Borromean windows of AABC and its parts, in Morse wells

Particles move in the three-dimensional continuum at zero total momentum, with H = Σkᵢpᵢ² + gΣxᵢⱼ v(rᵢⱼ), p = −i∇ and v(r) = 3 exp(−2r) − exp(−r). Here k = ħ²/2m is 1 for A, 1/2 for B and 1/5 for C, and x is 1.1 for AA, 1 for AB, 0.68 for AC and 0.23 for BC. Like particles are bosons. For AAB, AAC, ABC and AABC, numbered as written, bound the critical g above which H has negative spectrum. Which can be bound while none of their parts is?

Bounds are rounded outwards (lower ones down, upper ones up), which can only narrow a proved window. The table's ratios come from the printed bounds, and are also rounded outwards.

Counting nodes at zero energy shows that p² + gv first binds at g₀ ∈ [3.1332, 3.1333]. So a pair binds at g₀(kᵢ + kⱼ)/x, which is in [5.696, 5.697] for AA, [4.699, 4.700] for AB, [5.529, 5.530] for AC and [9.535, 9.537] for BC.
If the kinetic energy T is at least Σaᵢⱼpᵢⱼ², with each pᵢⱼ conjugate to rᵢⱼ, then H ≥ 0 for g ≤ g₀ min(a/x). The naive shares (kᵢ + kⱼ)/(number of bodies − 1) drop each pair's overall motion, and Hall and Post's (kᵢ + kⱼ)(mᵢ + mⱼ)/Σm do not. Better still, take a simplex with squared edges Dᵢⱼ, put (Dⱼₗ − Dᵢₗ)/2Dᵢⱼ of each spectator's pₗ into pᵢⱼ, match T whenever pᵢ = −pⱼ and the rest vanish, and tune D until a is nearly proportional to x. Shares and their equations are exact rationals, used unrounded, and decimals of a/x are rounded down. In the other direction, a trial state has negative energy above g = ⟨T⟩/⟨−Σxv⟩.

AAB. For AA and AB, the naive a/x = (10/11, 3/4) gives 2.349, and Hall and Post's (10/11, 9/8) gives 2.848. Edges D₁₂ = 30 and D₁₃ = 24 give p₁₂ = (p₁ − p₂)/2 and p₁₃ = (p₁ − p₃)/2 − (1/8)p₂. Matching needs
a₁₂ + (25/32) a₁₃ = 2
(1/4) a₁₂ + (73/64) a₁₃ = 3/2
so T = (142/121) p₁₂² + (128/121) (p₁₃² + p₂₃²). Now a/x ≥ (1.066, 1.057), and nothing binds up to 3.311.

AAC. For AA and AC, the naive a/x = (10/11, 15/17) gives 2.764, and Hall and Post's (0.5194, 1.512) gives only 1.627. Edges D₁₂ = 39 and D₁₃ = 29 give p₁₂ = (p₁ − p₂)/2 and p₁₃ = (p₁ − p₃)/2 − (5/29)p₂. Matching needs
a₁₂ + 0.9043 a₁₃ ≈ 2
(1/4) a₁₂ + 1.1073 a₁₃ ≈ 1.2
so T ≈ 1.282 p₁₂² + 0.7943 (p₁₃² + p₂₃²). Now a/x ≥ (1.165, 1.168), and nothing binds up to 3.650.

ABC. For AB, AC and BC, the naive a/x = (3/4, 15/17, 35/23) gives 2.349, and Hall and Post's (9/16, 45/34, 2.663) gives only 1.762. Edges D₁₂ = 51, D₁₃ = 49 and D₂₃ = 46 give p₁₂ = (p₁ − p₂)/2 − (1/34)p₃, p₁₃ = (p₁ − p₃)/2 − (5/98)p₂ and p₂₃ = (p₂ − p₃)/2 − (1/46)p₁. Matching needs
a₁₂ + 0.3036 a₁₃ + 0.2722 a₂₃ ≈ 1.5
0.2803 a₁₂ + a₁₃ + 0.2287 a₂₃ ≈ 1.2
0.2215 a₁₂ + 0.2016 a₁₃ + a₂₃ ≈ 0.7
so T ≈ 1.180 p₁₂² + 0.8061 p₁₃² + 0.2762 p₂₃². Now a/x ≥ (1.180, 1.185, 1.200), and nothing binds up to 3.697.

AABC. For AA, AB, AC and BC, the naive a/x = (20/33, 1/2, 10/17, 1.014) gives 1.566, and Hall and Post's (0.4040, 1/2, 20/17, 2.367) gives only 1.265. Edges D₁₂ = 65, D₁₃ = 55, D₁₄ = 51 and D₃₄ = 44 give p₁₂ = (p₁ − p₂)/2, p₁₃ = (p₁ − p₃)/2 − (1/11)p₂ − (7/110)p₄, p₁₄ = (p₁ − p₄)/2 − (7/51)p₂ − (11/102)p₃ and p₃₄ = (p₃ − p₄)/2 − (1/22)(p₁ + p₂). Matching needs
a₁₂ + 0.6983 a₁₃ + 0.8122 a₁₄ ≈ 2
(1/4) a₁₂ + 1.1674 a₁₃ + 0.3703 a₁₄ + 0.2975 a₃₄ ≈ 1.5
(1/4) a₁₂ + 0.3184 a₁₃ + 1.1316 a₁₄ + 0.2066 a₃₄ ≈ 1.2
0.3808 a₁₃ + 0.3076 a₁₄ + a₃₄ ≈ 0.7
so T ≈ 0.9367 p₁₂² + 0.8504 (p₁₃² + p₂₃²) + 0.5780 (p₁₄² + p₂₄²) + 0.1984 p₃₄². Now a/x ≥ (0.8515, 0.8504, 0.8499, 0.8624), and nothing binds up to 2.662.

Sums of correlated Gaussians (their number and time in brackets) give upper bounds. The last column is the critical g relative to the g at which one of the cluster's pairs first binds, so it is at most 1.
cluster | critical g ≥ | ≤, small basis | ≤, large basis | ratio
AAB | 3.311 | 4.028 (8, 0.2 s) | 3.974 (32, 2.1 s) | [0.704, 0.846]
AAC | 3.650 | 4.445 (8, 0.3 s) | 4.391 (32, 2.2 s) | [0.660, 0.795]
ABC | 3.697 | 4.498 (8, 0.2 s) | 4.397 (32, 1.4 s) | [0.786, 0.936]
AABC | 2.662 | 3.449 (10, 0.6 s) | 3.395 (48, 12 s) | [0.566, 0.723]
AAB is bound with no bound part for 3.974 < g ≤ 4.699. AAC is bound with no bound part for 4.391 < g ≤ 5.529. ABC is bound with no bound part for 4.397 < g ≤ 4.699. AABC has negative spectrum before any pair does, but AAB is only excluded up to 3.311, so which of them binds first is undecided.